CH₃⁸⁺ as an irregular cluster: a lower bound from the local energy, built term by term

An electron moves around these fixed nuclei, with positions (x, y, z) in bohr:
  1: charge 6 at (0, 0, 0)
  2: charge 1 at (0.17, 0.03, 0.13)
  3: charge 1 at (0.1, −0.14, 0.09)
  4: charge 1 at (0.33, −0.05, 0.01)
E is the ground-state energy. In atomic units, without the constant repulsion between the nuclei, H = −∇²/2 + V, where V is the sum over the nuclei of −(charge)/(distance from the nucleus). Write Δ for ∇².
A variational calculation with many Gaussians gives E ≈ −29.538 (computed). The task is to prove a lower bound without a basis set.

Terms that are alike share a coefficient, and are written as sums:
  Σ is over all the nuclei
  Σ_A is over nucleus 1
  Σ_B is over nucleus 2
  Σ_C is over nucleus 3
  Σ_D is over nucleus 4
  Σ_K is over the pair (1, 2), 0.22 apart
  Σ_L is over the pair (1, 3), 0.19 apart
  Σ_T is over the triple (1, 2, 3)
Inside a sum, a, b and d are the electron's distances from the first, second and third nucleus. So |∇a| = 1 and Δa = 2/a, and c = ∇a·∇b is the cosine of the angle between the directions to the two nuclei. Also r² = x² + y² + z².

The local energy of φ = exp(−S) is
  W = Hφ/φ = V + ΔS/2 − |∇S|²/2.
For any state ψ, integration by parts gives ⟨ψ|H − W|ψ⟩ = ∫|∇ψ − ψ∇φ/φ|²/2 ≥ 0, so E ≥ inf W (Barta's inequality). Here S must be finite inside the region. It may have cusps, but no kink across a surface, which would add a delta function to W. W is concave in the coefficients of S, so optimizing them is a convex problem with one constraint for each configuration, and only a few constraints are active. Adding a multiple of f to S changes W at the rate Δf/2 − ∇S·∇f. It can raise the best bound by at most its coefficient times the sum of these rates, weighted by the active constraints' Lagrange multipliers. Limits are for ε → 0⁺. Where W diverges, the constraint is that its leading coefficient is not negative, and the rates are those of that coefficient. The rates use the printed coefficients. Multipliers and optimized values are only computed. The multipliers add up to 1, apart from those where W diverges, and negligible ones are left out. “Proved” means that W ≥ the bound was verified for all configurations by interval arithmetic on boxes, with 1/r as a coordinate far away, and with each pole bounded through its coefficient. Proved bounds are rounded down, and the gaps and their percentages come from the bounds and E as printed.

Start with S = α Σ_A(a) + β Σ_B(a) + γ Σ_C(a) + δ Σ_D(a), a product of orbitals on all the nuclei. W's poles at the nuclei must not be negative, so α ≥ 6, β ≥ 1, γ ≥ 1 and δ ≥ 1. But far away all the ∇a are parallel, so |∇S|² tends to at least 81, and the best bound is only −81/2. S needs each cusp only near its own nucleus.

Each new term comes from a scan of simple ones, with additive constants sized from the variational calculation. Every candidate in turn is added, with all the coefficients roughly optimized, and one is picked by how close its bound comes to the computed E, with a penalty for a long formula. The other candidates shown are sampled afterwards, favouring those that gain, but leaving out any that beat it or nearly tie. Pairs of the candidates shown are tried too, though some may be skipped. A pair is kept only if it looks clearly better than those tried that include the term picked and have no tiny coefficient. The search also tries dropping a term that it added earlier, or changing any additive constant in it. These tries are reported only when they are adopted.

Round 1. About 460 candidates are tried for a term ηf, including these:
  f = Σ_T(ln(a² + b² + d²)).
  f = Σ_A(√(0.05 + a²)), Δf = Σ_A(3/√(0.05 + a²) − a²/((0.05 + a²)√(0.05 + a²))).
  f = x/(0.01 + r²), Δf = 8r²x/(0.01 + r²)³ − 10x/(0.01 + r²)².
  f = ln(10 Σ_A(exp(−3a)) + Σ_B(exp(−3a)) + Σ_C(exp(−3a)) + Σ_D(exp(−3a))).
  f = Σ_K(ln(0.05 + (a − b)²)), Δf = Σ_K(4(a − b)/(a(0.05 + (a − b)²)) − 4(a − b)/(b(0.05 + (a − b)²)) + 4(1 − c)/(0.05 + (a − b)²) + 8(a − b)²(c − 1)/(0.05 + (a − b)²)²).
  f = y/(0.01 + r²)², Δf = 24r²y/(0.01 + r²)⁴ − 20y/(0.01 + r²)³.
  f = Σ_K(ln(0.1 + (a − b)²)), Δf = Σ_K(4(a − b)/(a(0.1 + (a − b)²)) − 4(a − b)/(b(0.1 + (a − b)²)) + 4(1 − c)/(0.1 + (a − b)²) + 8(a − b)²(c − 1)/(0.1 + (a − b)²)²).
With all the coefficients optimized again:
  f | best η | bound
  Σ_T(ln(a² + b² + d²)) | no gain (meaning under about 1% of what is left to gain)
  Σ_A(√(0.05 + a²)) | −0.17 | −39.3
  x/(0.01 + r²) | no gain
  ln(10 Σ_A(exp(−3a)) + Σ_B(exp(−3a)) + Σ_C(exp(−3a)) + Σ_D(exp(−3a))) | −2.5 | −30.3
  Σ_K(ln(0.05 + (a − b)²)) | −0.11 | −34.6
  y/(0.01 + r²)² | no gain
  Σ_K(ln(0.1 + (a − b)²)) | −0.19 | −34.6
Keep ln(10 Σ_A(exp(−3a)) + Σ_B(exp(−3a)) + Σ_C(exp(−3a)) + Σ_D(exp(−3a))), so that S = α Σ_A(a) + β Σ_B(a) + γ Σ_C(a) + δ Σ_D(a) + η ln(10 Σ_A(exp(−3a)) + Σ_B(exp(−3a)) + Σ_C(exp(−3a)) + Σ_D(exp(−3a))).
With η = −2.45, δ = 0, γ = 0.09, β = 0.06 and α = −0.27, E ≥ −30.32 is proved, which leaves a gap of 0.78 to the computed E.
At the optimum, the active constraints are:
  (1) (0.036, 0.103, −0.066), 0.13 from nucleus 1: multiplier 0.62
  (2) (0.09, −0.2, 0.14), 0.079 from nucleus 3: multiplier 0.24
  (3) (−0.01, −0.02, 0.18), 0.18 from nucleus 1: multiplier 0.14

Round 2. About 420 candidates are tried for a term ζf, including these:
  f = ln(Σ(exp(−5a))), for which, with m for the sum, ∇m = Σ((−5 exp(−5a))∇a), Δm = Σ((25 − 10/a) exp(−5a)) and Δf = Δm/m − |∇m|²/m².
  f = Σ_B(√(0.1 + a²)), Δf = Σ_B(3/√(0.1 + a²) − a²/((0.1 + a²)√(0.1 + a²))).
  f = ln(1.5 Σ_A(exp(−5a)) + Σ_B(exp(−5a)) + Σ_C(exp(−5a)) + Σ_D(exp(−5a))).
  f = ln(Σ(a)), for which, with m for the sum, ∇m = Σ((1)∇a), Δm = Σ(2/a) and Δf = Δm/m − |∇m|²/m².
  f = ln(Σ(1/(0.2 + a²))), for which, with m for the sum, ∇m = Σ((−2a/(0.2 + a²)²)∇a), Δm = Σ(8a²/(0.2 + a²)³ − 6/(0.2 + a²)²) and Δf = Δm/m − |∇m|²/m².
With all the coefficients optimized again:
  f | rates at (1), (2), (3) | weighted sum | best ζ | bound
  ln(Σ(exp(−5a))) | 3.22, −8.89, 1.09 | 0.015 | no gain
  Σ_B(√(0.1 + a²)) | 0.76, 0.23, 2.0 | 0.81 | 0.084 | −30.25
  ln(1.5 Σ_A(exp(−5a)) + Σ_B(exp(−5a)) + Σ_C(exp(−5a)) + Σ_D(exp(−5a))) | 2.04, −6.69, 2.12 | −0.044 | no gain
  ln(Σ(a)) | −6.9, −4.8, −4.7 | −6.1 | −0.043 | −30.06
  ln(Σ(1/(0.2 + a²))) | −1.0, −1.9, −2.7 | −1.5 | −0.30 | −30.00
Keep ln(Σ(1/(0.2 + a²))), so that S = α Σ_A(a) + β Σ_B(a) + γ Σ_C(a) + δ Σ_D(a) + η ln(10 Σ_A(exp(−3a)) + Σ_B(exp(−3a)) + Σ_C(exp(−3a)) + Σ_D(exp(−3a))) + ζ ln(Σ(1/(0.2 + a²))).
With ζ = −0.3, η = −2.8, δ = −0.16, γ = −0.1, β = −0.14 and α = −1.29, E ≥ −30.02 is proved, which leaves a gap of 0.48.

Round 3. About 410 candidates are tried for a term κf, including these:
  f = Σ_A(ln(0.5 + a)), Δf = Σ_A(2/(a(0.5 + a)) − 1/(0.5 + a)²).
  f = Σ_K(ln(0.05 + (a − b)²)).
  f = Σ_L(ln(0.05 + ab)), Δf = Σ_L(2a/(b(0.05 + ab)) + 2b/(a(0.05 + ab)) + 2c/(0.05 + ab) − a²/(0.05 + ab)² − b²/(0.05 + ab)² − 2abc/(0.05 + ab)²).
  f = Σ_L(ln(0.1 + ab)), Δf = Σ_L(2a/(b(0.1 + ab)) + 2b/(a(0.1 + ab)) + 2c/(0.1 + ab) − a²/(0.1 + ab)² − b²/(0.1 + ab)² − 2abc/(0.1 + ab)²).
With all the coefficients optimized again:
  f | best κ | bound
  Σ_A(ln(0.5 + a)) | −0.20 | −29.87
  Σ_K(ln(0.05 + (a − b)²)) | 0.0015 | −29.99
  Σ_L(ln(0.05 + ab)) | 0.0063 | −29.99
  Σ_L(ln(0.1 + ab)) | 0.021 | −29.97
Keep Σ_A(ln(0.5 + a)), so that S = α Σ_A(a) + β Σ_B(a) + γ Σ_C(a) + δ Σ_D(a) + η ln(10 Σ_A(exp(−3a)) + Σ_B(exp(−3a)) + Σ_C(exp(−3a)) + Σ_D(exp(−3a))) + ζ ln(Σ(1/(0.2 + a²))) + κ Σ_A(ln(0.5 + a)).
With κ = −0.2, ζ = −0.2, η = −2.7, δ = −0.13, γ = −0.05, β = −0.08 and α = −0.667, E ≥ −29.89 is proved, which leaves a gap of 0.35.
At the optimum, the active constraints are:
  (1) (0.054, 0.067, −0.048), 0.099 from nucleus 1: multiplier 0.441
  (2) (−0.01, −0.02, 0.37), 0.30 from nucleus 2: multiplier 0.4
  (3) (0.09, −0.18, 0.11), 0.046 from nucleus 3: multiplier 0.12
  (4) (0.04, 0, 0.18), 0.14 from nucleus 2: multiplier 0.03
  (5) (−0.01, 0.02, −0.02), 0.030 from nucleus 1: multiplier 0.009

Round 4. About 400 candidates are tried for a term νf, including these:
  f = x/(0.1 + r²), Δf = 8r²x/(0.1 + r²)³ − 10x/(0.1 + r²)².
  f = x²/(0.1 + r²), Δf = 2/(0.1 + r²) − 14x²/(0.1 + r²)² + 8r²x²/(0.1 + r²)³.
  f = z/√(0.05 + r²), Δf = 3r²z/((0.05 + r²)²√(0.05 + r²)) − 5z/((0.05 + r²)√(0.05 + r²)).
  f = z/√(0.01 + r²), Δf = 3r²z/((0.01 + r²)²√(0.01 + r²)) − 5z/((0.01 + r²)√(0.01 + r²)).
With all the coefficients optimized again:
  f | rates at (1), (2), (3), (4), (5) | weighted sum | best ν | bound
  x/(0.1 + r²) | −39, 4.4, −11, −4.0, 32 | −17 | −0.011 | −29.76
  x²/(0.1 + r²) | 5.3, 4.1, 4.2, 7.1, 9.3 | 4.8 | 0.015 | −29.82
  z/√(0.05 + r²) | 20, −11, −10, −27, 24 | 2.6 | 0.0092 | −29.86
  z/√(0.01 + r²) | 45, −8.4, −10, −34, 81 | 15 | 0.0026 | −29.85
Keep x/(0.1 + r²), so that S = α Σ_A(a) + β Σ_B(a) + γ Σ_C(a) + δ Σ_D(a) + η ln(10 Σ_A(exp(−3a)) + Σ_B(exp(−3a)) + Σ_C(exp(−3a)) + Σ_D(exp(−3a))) + ζ ln(Σ(1/(0.2 + a²))) + κ Σ_A(ln(0.5 + a)) + νx/(0.1 + r²).
With ν = −0.01, κ = −0.27, ζ = −0.2, η = −2.68, δ = −0.232, γ = −0.034, β = −0.089 and α = −0.477, E ≥ −29.78 is proved, which leaves a gap of 0.24.

So far, S = −0.477 Σ_A(a) − 0.089 Σ_B(a) − 0.034 Σ_C(a) − 0.232 Σ_D(a) − 2.68 ln(10 Σ_A(exp(−3a)) + Σ_B(exp(−3a)) + Σ_C(exp(−3a)) + Σ_D(exp(−3a))) − 0.2 ln(Σ(1/(0.2 + a²))) − 0.27 Σ_A(ln(0.5 + a)) − 0.01x/(0.1 + r²)
gives E ≥ −29.78. The gap is 0.82% of the binding energy, −E.

The search went further. Those steps are left out, as each gained little or was not proved, but they did lead to a better bound. The best one proved is E ≥ −29.718, which leaves a gap of 0.18, and comes from
  S = −0.11 Σ_A(a) + 0.055 Σ_B(a) + 0.072 Σ_C(a) − 0.19 Σ_D(a) − 2.53 ln(10 Σ_A(exp(−3a)) + Σ_B(exp(−3a)) + Σ_C(exp(−3a)) + Σ_D(exp(−3a))) − 0.12 ln(Σ(1/(0.2 + a²))) − 0.25 Σ_A(ln(0.5 + a)) − 0.01x/(0.1 + r²) − 0.012 Σ_L(ln(a + b)) − 0.05 Σ_K(b/(0.5 + a)).